Moment hierarchy for the spin-1/2 XY model on the maple-leaf lattice with the short diagonals of its hexagons, J = (1, 1, 1, 1)

Spins 1/2 with Pauli matrices X, Y, Z sit on the infinite maple-leaf lattice with the short diagonals of its hexagons. Its 2D cell has six sites (A1 to A6), and A2(0,1) is A2 shifted by (0,1) cells. Each cell's 21 bonds form four symmetry classes:
class 1, J₁ = 1: A1–A2(0,1), A1–A5(−1,0), A2–A5(−1,−1), A3–A4(0,1), A3–A6(1,1), A4–A6(1,0) (making triangles)
class 2, J₂ = 1: A1–A4(−1,0), A2–A3(0,−1), A5–A6(1,1) (making dimers)
class 3, J₃ = 1: A1–A3, A1–A6, A2–A4, A2–A6, A3–A5, A4–A5 (making hexagons)
class 4, J₄ = 1: A1–A2, A1–A5, A2–A5, A3–A4, A3–A6, A4–A6 (short diagonals, making triangles)
H = Σ J (XᵢXⱼ + YᵢYⱼ) counts each bond once. Bound the ground-state energy per site, e.

Bounds and proved ranges are rounded outwards (lower ends down, upper ends up). Gaps and percentages come from the printed numbers.

Let t₁, t₂, t₃, t₄ be the means of ⟨XX + YY⟩ over each class. Then e = t₁ + 0.5 t₂ + t₃ + t₄. Averaged over spin rotations about z, a bond has ⟨XX⟩ = ⟨YY⟩ = t/2. One bond splits into blocks with ZZ = −1 and 1, with levels −2, 2, 0. Term by term, e ≥ −(7/2) × 2 = −7.0000.

Any state bounds e from above. These repeat a unit along the given cell vectors, perhaps with commuting or disjoint gates on top, so that interval arithmetic can evaluate them on the infinite lattice.
optimized unit | repeated by | e ≤
24 unentangled spins | (2,0) (0,2) | −1.5 + 10⁻⁶
24 spins with 84 commuting gates exp(−iθSᶻSᶻ), one a bond, in local axes | (2,0) (0,2) | −1.6298
one 16-site and one 8-site cluster | (2,0) (0,2) | −1.5989
one 16-site and one 8-site cluster joined by six 4-site gates | (2,0) (0,2) | −1.6523

The matrix ⟨P†Q⟩ over any list of operators is positive semidefinite in every state. A ground state averaged over symmetries keeps its energy, so entries can be equated under translations and 6 point operations, and many vanish or coincide by spin symmetries and time reversal. Optimizing over the remaining entries, or moments, is a semidefinite program, whose dual certificate is verified in interval arithmetic. The list is centred on A1, with 1 included, and reach is the sum of an operator's sites' distances from the centre, in bonds. For example, with A1, A2(0,1), A4(−1,0), A3 as sites 0 to 3, the matrix's real part includes
P \ Q | X₀ | X₁ | X₂ | iZ₀Y₂ | iZ₀Y₃
X₀ | 1 | (1/2)t₁ | (1/2)t₂ | (1/2)t₂ | (1/2)t₃
X₁ | (1/2)t₁ | 1 | ⟨X₁X₂⟩ | 0 | 0
X₂ | (1/2)t₂ | ⟨X₁X₂⟩ | 1 | −⟨Z₀Z₂⟩ | 0
iZ₀Y₂ | (1/2)t₂ | 0 | −⟨Z₀Z₂⟩ | 1 | ⟨Y₂Y₃⟩
iZ₀Y₃ | (1/2)t₃ | 0 | 0 | ⟨Y₂Y₃⟩ | 1

rung | operators added (how many) | moments | e ≥ | relative gap to −1.6523 | uncertified t₁, t₂, t₃, t₄ | seconds
1 | X, Y, Z to reach 1 (24); H's own bond strings to reach 1 (14) | 26 | −2.5108 | 52% | −0.66, −0.69, −0.74, −0.77 | <0.1
2 | X, Y, Z to reach 4 (261); H's own bond strings to reach 3 (82) | 805 | −2.2861 | 38% | −0.64, −0.64, −0.66, −0.66 | 0.3
3 | other Pauli strings on bonds to reach 2 (105) | 1294 | −2.0075 | 21% | −0.58, −0.58, −0.57, −0.57 | 0.8
4 | X, Y, Z to reach 7 (747); H's own bond strings to reach 4 (120); other Pauli strings on bonds to reach 3 (287) | 3831 | −1.9965 | 21% | −0.58, −0.58, −0.57, −0.57 | 23

Starting from rung 3's −2.0075, each group of operators is either dropped or extended by one shell, and the extensions' gains were used to choose rung 4:
operators | e ≥ if dropped | next reach (how many) | moments | e ≥ if extended
X, Y, Z | −2.2047 | 5 (396) | 1492 | −2.0021
H's own bond strings | −2.0262 | 4 (120) | 1672 | −2.0075
other Pauli strings on bonds | −2.2861 | 3 (287) | 2703 | −2.0028
Dropping other Pauli strings on bonds costs most, 0.2786 or 78% of that rung's gap. Of the extensions that were run, that of X, Y, Z gains most, 0.0054 or 1.5% of that rung's gap.

Rung 4 raises the −7.0000 found by hand to −1.9965, with a separate certificate that isn't printed. So −1.9965 ≤ e ≤ −1.6523, which is 0.1523 to 0.4965 below the unentangled state's −1.5. Minimizing and maximizing a mean under rung 3 and e ≤ −1.6523 bounds it too.
symmetry-averaged mean | rung 4, uncertified | best trial state | proved range
t₁ | −0.576 | −0.412 | −0.667 to 0.158
t₂ | −0.578 | −0.390 | −1.549 to 0.414
t₃ | −0.565 | −0.524 | not run
t₄ | −0.566 | −0.521 | −0.667 to −0.025
XX on A1–A4(0,1) (2 steps) | 0.196 | not run | −0.438 to 0.709
XX on A1–A6(0,1) (2 steps) | 0.182 | not run | −0.377 to 0.695
XX on A1–A1(1,1) (3 steps) | −0.410 | not run | −0.792 to 0.490
XX on A1–A4(−1,1) (3 steps) | −0.399 | not run | not run
XX on A1–A4(−2,−1) (4 steps) | 0.168 | not run | not run

At other values of J₂, rung 3 and a state with commuting gates, its repeating unit and angles chosen afresh for each row, give these bounds, beside the rung's uncertified means:
J₂ | e ≥ | e ≤ | relative gap | t₁ | t₂ | t₃ | t₄ | XX on A1–A4(0,1)
0.25 | −1.8505 | −1.5338 | 21% | −0.62 | −0.10 | −0.61 | −0.61 | 0.13
0.5 | −1.8801 | −1.5577 | 21% | −0.60 | −0.36 | −0.59 | −0.59 | 0.17
0.75 | −1.9367 | −1.5872 | 22% | −0.59 | −0.53 | −0.57 | −0.58 | 0.20
1.25 | −2.0817 | −1.6873 | 23% | −0.55 | −0.63 | −0.56 | −0.57 | 0.20
1.5 | −2.1729 | −1.7631 | 23% | −0.48 | −0.86 | −0.46 | −0.59 | 0.18
2 | −2.4545 | −2.0238 | 21% | −0.29 | −1.33 | −0.24 | −0.60 | 0.10